Which solvable potential comes closest to a Jaffe halo?

In the continuum in three dimensions, H = −½∇² + V(r) (ħ = 1, unit mass), with V(r) = −50 ln(1 + 1/r). With n radial nodes, bound the levels (n = 0, ℓ = 0), (n = 0, ℓ = 1), (n = 1, ℓ = 1) and (n = 2, ℓ = 0) by pointwise comparison with solvable potentials. Errors, in brackets, are relative to the binding energy.

Bounds are rounded outwards (lower ones down, upper ones up). Errors and the gap come from the printed numbers.

Let U be V plus the centrifugal term. If U − W ≥ c everywhere, min–max puts each level above c plus W's level, and U − W ≤ c puts it below. Each c is proved in interval arithmetic, for rounded parameters. Only some of the forms tried are listed. On each side the last is the best, leaving aside any that barely improves on a simpler one. Errors are measured from the middle of the node count's interval.

For n = 0, ℓ = 0, U = −50 ln(1 + 1/r), and a validated node count gives −72.11 < E < −72.10.
- The Coulomb form, W = ½[s(s − 1)/r² − b/r], has the level ½[−b²/(2n + 2s)²]. With s = 1 and b = 13.1: W = −6.55/r and U − W ≥ −58.18, tightest at r ≈ 0.15. Adding ½[−(13.1/2)²] ≈ −21.45 gives E ≥ −79.7 (11%).
- The Pöschl–Teller form, W = ½[α²s(s − 1)/sinh²(αr) − α²b(b + 1) sech²(αr)], has the level ½[−α²(b − s − 2n)²] if b > s + 2n. With α = 5.3, s = 0.84 and b = 1.78: W = −1.887648/sinh²(5.3r) − 69.500278 sech²(5.3r) and U − W ≥ −62.75, tightest at r ≈ 0.063 and 0.26. Adding ½[−(5.3·0.94)²] ≈ −12.41 gives E ≥ −75.2 (4.3%).
- From below, the search found no gain from moving s away from 1 in the Coulomb form.
- The oscillator form, W = ½[s(s − 1)/r² + b²r²], has the level ½[b(4n + 2s + 1)]. With s = 1 and b = 26.9: W = 361.805r² and U − W ≤ −102.94, tightest at r ≈ 0.24. Adding ½[26.9·3] ≈ 40.35 gives E ≤ −62.5 (13%).
- Pöschl–Teller, with α = 2.4, s = 1 and b = 5.75: W = −111.78 sech²(2.4r) and U − W ≤ 0.03, tightest at r ≈ 0.21 and ∞. Adding ½[−(2.4·4.75)²] ≈ −64.98 gives E ≤ −64.9 (10%).
- The trigonometric Rosen–Morse form, W = ½[s(s − 1)α²/sin²(αr) − bα cot(αr)], has the level ½[−b²/(2n + 2s)² + α²(n + s)²] inside a wall at π/α. With α = 4.1, s = 1.24 and b = 14.7: W = 2.501328/sin²(4.1r) − 30.135 cot(4.1r) and U − W ≤ −65.43, tightest at r ≈ 0.069 and 0.29. Adding ½[5.084² − (14.7/2.48)²] ≈ −4.64 gives E ≤ −70.0 (2.9%).
- From above, the search found no gain from moving s away from 1 in the oscillator form.
The gap is 7.2%. This is how far the two best curves lie from U:
r | 0.05 | 0.11 | 0.2 | 0.33 | 0.49
probability inside r | 2% | 15% | 50% | 85% | 98%
Pöschl–Teller, below | 1.62 | 2.49 | 0.93 | 1.23 | 8.71
trigonometric Rosen–Morse, above | 2.22 | 1.09 | 0.72 | 0.22 | 7.35

For n = 0, ℓ = 1, U = −50 ln(1 + 1/r) + 1/r², and a validated node count gives −48.352 < E < −48.351.
- Coulomb, with s = 2 and b = 24.6: W = 1/r² − 12.3/r and U − W ≥ −32.43, tightest at r ≈ 0.33. Adding ½[−(24.6/4)²] ≈ −18.91 gives E ≥ −51.4 (6.3%).
- Pöschl–Teller, with α = 2.6, s = 1.68 and b = 3.36: W = 3.861312/sinh²(2.6r) − 49.515648 sech²(2.6r) and U − W ≥ −39.541, tightest at r ≈ 0.19 and 0.48. Adding ½[−(2.6·1.68)²] ≈ −9.540 gives E ≥ −49.09 (1.5%).
- Pöschl–Teller, with α = 1.4, s = 2 and b = 8.75: W = 1.96/sinh²(1.4r) − 83.60625 sech²(1.4r) and U − W ≤ 0.01, tightest at r ≈ 0.40 and ∞. Adding ½[−(1.4·6.75)²] ≈ −44.65 gives E ≤ −44.6 (7.8%).
- Kratzer, with s = 3.49 and b = 66.3: W = 4.34505/r² − 33.15/r and U − W ≤ 0.08, tightest at r ≈ 0.32 and ∞. Adding ½[−(66.3/6.98)²] ≈ −45.11 gives E ≤ −45.0 (6.9%).
- Trigonometric Rosen–Morse, with α = 1.7, s = 2.42 and b = 29.9: W = 4.965598/sin²(1.7r) − 25.415 cot(1.7r) and U − W ≤ −37.387, tightest at r ≈ 0.19 and 0.52. Adding ½[4.114² − (29.9/4.84)²] ≈ −10.619 gives E ≤ −48.00 (0.73%).

For n = 1, ℓ = 1, U = −50 ln(1 + 1/r) + 1/r², and a validated node count gives −32.198 < E < −32.197.
- Coulomb, with s = 2 and b = 34.5: W = 1/r² − 17.25/r and U − W ≥ −20.47, tightest at r ≈ 0.53. Adding ½[−(34.5/6)²] ≈ −16.531 gives E ≥ −37.1 (15%).
- Pöschl–Teller, with α = 1.8, s = 1.57 and b = 5.24: W = 1.449738/sinh²(1.8r) − 52.970112 sech²(1.8r) and U − W ≥ −28.74, tightest at r ≈ 0.19 and 0.85. Adding ½[−(1.8·1.67)²] ≈ −4.52 gives E ≥ −33.3 (3.4%).
- Pöschl–Teller, with α = 0.81, s = 2 and b = 13: W = 0.6561/sinh²(0.81r) − 59.7051 sech²(0.81r) and U − W ≤ 0, tightest at r ≈ 0.76 and ∞. Adding ½[−(0.81·9)²] ≈ −26.57 gives E ≤ −26.5 (18%).
- Kratzer, with s = 4.04 and b = 75.5: W = 6.1408/r² − 37.75/r and U − W ≤ 0.04, tightest at r ≈ 0.48 and ∞. Adding ½[−(75.5/10.08)²] ≈ −28.05 gives E ≤ −28.0 (13%).
- Trigonometric Rosen–Morse, with α = 1.1, s = 2.57 and b = 36.3: W = 2.4411145/sin²(1.1r) − 19.965 cot(1.1r) and U − W ≤ −26.515, tightest at r ≈ 0.20 and 0.91. Adding ½[3.927² − (36.3/7.14)²] ≈ −5.213 gives E ≤ −31.72 (1.5%).

For n = 2, ℓ = 0, U = −50 ln(1 + 1/r), and a validated node count gives −28.82 < E < −28.81.
- Coulomb, with s = 1 and b = 34.5: W = −17.25/r and U − W ≥ −20.47, tightest at r ≈ 0.53. Adding ½[−(34.5/6)²] ≈ −16.531 gives E ≥ −37.1 (29%).
- Pöschl–Teller, with α = 2.1, s = 0.71 and b = 5.83: W = −0.4540095/sinh²(2.1r) − 87.8006745 sech²(2.1r) and U − W ≥ −29.68, tightest at r ≈ 0.069 and 0.92. Adding ½[−(2.1·1.12)²] ≈ −2.77 gives E ≥ −32.5 (13%).
- Kratzer, with s = 3.86 and b = 77: W = 5.5198/r² − 38.5/r and U − W ≤ 0, tightest at r ≈ 0.51 and ∞. Adding ½[−(77/11.72)²] ≈ −21.58 gives E ≤ −21.5 (25%).
- Pöschl–Teller, with α = 0.66, s = 1 and b = 15: W = −52.272 sech²(0.66r) and U − W ≤ 0.17, tightest at r ≈ 0.96 and ∞. Adding ½[−(0.66·10)²] ≈ −21.78 gives E ≤ −21.6 (25%).
- Trigonometric Rosen–Morse, with α = 1.2, s = 1.67 and b = 29.5: W = 0.805608/sin²(1.2r) − 17.7 cot(1.2r) and U − W ≤ −28.64, tightest at r ≈ 0.12 and 1.1. Adding ½[4.404² − (29.5/7.34)²] ≈ 1.62 gives E ≤ −27.0 (6.3%).

By these comparisons, the step from (n = 1, ℓ = 1) up to (n = 2, ℓ = 0) is between −0.8 and 6.3, which leaves their order open.